Gap of a frustration-free condensate with 4 modes

N bosons with annihilators a, b, c, d have the Hamiltonian H/N, where H = 2B₁†B₁ + B₂†B₂ + B₃†B₃ + 2B₄†B₄ + B₅†B₅ and
B₁ = a² − 2ab
B₂ = a² − 4b²
B₃ = ac − 2bc
B₄ = ad − 2bd
B₅ = 2ad − c²
Bound the least nonzero level Δ as N → ∞.

All bounds are rounded outwards (lower ones down, upper ones up). The percentage width comes from the printed bounds.

H is a sum of positive terms hᵢⱼ, one for each pair of particles. On monomials in the creation operators it acts by differentiation, and is an integer matrix. It conserves n(c) + 2n(d). Two particles: H = [[6,−4,−8], [−8,8,0], [−8,0,32]] on a²,ab,b²; H = [[1,−2], [−2,4]] on ac,bc; H = [[6,−4,−4], [−4,8,0], [−2,0,2]] on ad,bd,c²; and H = 0 on any other pair. So a pair term has norm at most 34.358.

Upper bounds. A condensate φ on which every B vanishes has zero energy. Move one boson to an eigenvector of the weighted sum of ∇B∇Bᵀ/|φ|². That state is an eigenstate of H/N up to an error of order 1/√N, so each nonzero eigenvalue x is at least Δ. A search for condensates with low x gave these examples. By amplitudes a:b:c:d,
0:0:0:1 has [[6,−4,0,0], [−4,8,0,0], [0,0,0,0], [0,0,0,0]], x²(x² − 14x + 32) = 0, so Δ ≤ 7 − √17 ≤ 2.87690.
2:1:0:0 has [[24,−48,0,0], [−48,96,0,0], [0,0,0,0], [0,0,0,16]]/5, x²(5x − 16)(x − 24) = 0, so Δ ≤ 16/5.
2:1:12:36 has [[7944,−5520,−1728,288], [−5520,11040,0,0], [−1728,0,576,−96], [288,0,−96,16]]/1445, x²(417605x² − 5657464x + 13080192) = 0, so Δ ≤ 2.958.
2:1:2:1 has [[17,−30,−4,4], [−30,60,0,0], [−4,0,8,−8], [4,0,−8,8]]/5, x²(5x² − 93x + 264) = 0, so Δ ≤ (93 − √3369)/10 ≤ 3.496.
2:1:4:4 has [[136,−144,−64,32], [−144,288,0,0], [−64,0,64,−32], [32,0,−32,16]]/37, x²(1369x² − 18648x + 47232) = 0, so Δ ≤ 3.364.

Lower bounds. H² sums products of pair terms that coincide (≥ 0), share one particle (T) or are disjoint (R ≥ 0). If T + tR ≥ κH for n particles and some fixed t, averaging over the n-subsets of N particles gives T + tR(n − 3)/(N − 3) ≥ κH(N − 2)/(n − 2). For large N the left side is at most H², so Δ ≥ κ/(n − 2). For n = 3, κ is the least generalized eigenvalue away from the zero mode. On the classes of connected states on which H acts:
a³,a²b,ab²,b³: H = [[18,−8,−8,0], [−24,22,−8,−24], [−24,−8,48,0], [0,−8,0,96]], T = [[312,−144,−160,192], [−432,608,−320,−1920], [−480,−320,1280,0], [192,−640,0,6144]], 7κ³ − 764κ² + 23392κ − 209920 = 0, κ = 16.63
a²c,abc,b²c: H = [[8,−6,−8], [−12,13,−4], [−8,−2,40]], T = [[58,−44,−56], [−88,128,−160], [−56,−80,544]], 16κ² − 361κ + 1776 = 0, κ = 7.248
a²d,abd,ac²,b²d,bc²: H = [[18,−8,−4,−8,0], [−16,22,0,−8,−4], [−4,0,4,0,−4], [−8,−4,0,48,0], [0,−2,−4,0,10]], T = [[280,−176,−56,−160,48], [−352,416,64,−384,−96], [−56,32,26,32,−36], [−160,−192,32,1152,0], [48,−48,−36,0,72]], 90κ⁴ − 4737κ³ + 76956κ² − 402304κ + 548352 = 0, κ = 2.106
acd,bcd,c³: H = [[7,−6,−12], [−6,12,0], [−2,0,6]], T = [[44,−48,−60], [−48,80,24], [−10,4,24]], 3κ² − 32κ + 76 = 0, κ = (16 − 2√7)/3
ad²,bd²,c²d: H = [[12,−8,−4], [−8,16,0], [−4,0,2]], T = [[104,−112,−24], [−112,160,16], [−24,16,8]], κ² − 14κ + 32 = 0, κ = 7 − √17
So Δ ≥ 2.10.
For n = 4, t = 1, κ is the least generalized eigenvalue away from the zero mode. On the worst classes of connected states on which H acts:
a³d,a²bd,a²c²,ab²d,abc²,b³d,b²c²: H = [[36,−12,−4,−8,0,0,0], [−36,42,0,−16,−4,−24,0], [−6,0,12,0,−8,0,−8], [−24,−16,0,70,0,−12,−4], [0,−4,−16,0,20,0,−8], [0,−8,0,−4,0,120,0], [0,0,−8,−2,−4,0,50]], T + R = [[1368,−640,−160,−352,80,384,64], [−1920,2136,192,−1248,−216,−2784,96], [−240,96,196,64,−148,0,−128], [−1056,−1248,128,3904,64,−1920,−448], [240,−216,−296,64,418,96,−456], [384,−928,0,−640,32,11136,0], [96,48,−128,−224,−228,0,1424]], κ = 5.366
a²cd,abcd,ac³,b²cd,bc³: H = [[20,−10,−12,−8,0], [−20,27,0,−12,−12], [−4,0,9,0,−6], [−8,−6,0,56,0], [0,−2,−6,0,18]], T + R = [[450,−300,−252,−184,192], [−600,764,264,−768,−444], [−84,44,114,32,−132], [−184,−384,96,1984,24], [64,−74,−132,8,288]], κ = 6.037
a²d²,abd²,ac²d,b²d²,bc²d,c⁴: H = [[30,−12,−4,−8,0,0], [−24,36,0,−16,−4,0], [−8,0,10,0,−8,−24], [−8,−8,0,64,0,0], [0,−4,−8,0,18,0], [0,0,−2,0,0,12]], T + R = [[912,−560,−128,−256,80,96], [−1120,1352,112,−1248,−184,0], [−256,112,162,64,−148,−336], [−256,−624,32,2880,16,0], [160,−184,−148,32,272,96], [16,0,−28,0,8,120]], κ = 6.232
acd²,bcd²,c³d: H = [[13,−10,−12], [−10,20,0], [−4,0,6]], T + R = [[192,−208,−132], [−208,320,72], [−44,24,48]], 5κ² − 120κ + 568 = 0, κ = (60 − 2√190)/5
ad³,bd³,c²d²: H = [[18,−12,−4], [−12,24,0], [−6,0,2]], T + R = [[312,−336,−48], [−336,480,32], [−72,48,16]], κ² − 28κ + 128 = 0, κ = 14 − 2√17
So Δ ≥ 2.68.

Lower bounds on Δ as n grows. Knabe's version uses only the n-particle gap ε and the pair term's norm, and the other columns are κ/(n − 2):
n | largest matrix | gap ε of H ≥ | Knabe (ε − 34.358)/(n − 2) | t = 0 | t = 1 | t = 100 | seconds
3 | 5 | 7.45 | none | 2.10 | 2.10 | 2.10 | 0.04
4 | 7 | 10.33 | none | 2.60 | 2.68 | 2.8696 | 0.06
5 | 9 | 13.22 | none | 2.790 | 2.8691 | 2.87689 | 0.07
7 | 15 | 18.97 | none | 2.87689 | 2.87689 | 2.87689 | 0.1
10 | 26 | 27.61 | none | 2.87689 | 2.87689 | 2.87689 | 0.2
15 | 51 | 42 | 0.587 | 2.87689 | 2.87689 | 2.87689 | 0.5
25 | 126 | 70.77 | 1.58 | 2.87689 | 2.87689 | 2.87689 | 1

So 2.87689 ≤ Δ ≤ 2.87690, a width of under 0.001% of the upper bound. A worst state (uncertified) at n = 25, t = 100 has mean composition 2:2:<1:96%, against 0:0:0:100% for the best condensate above.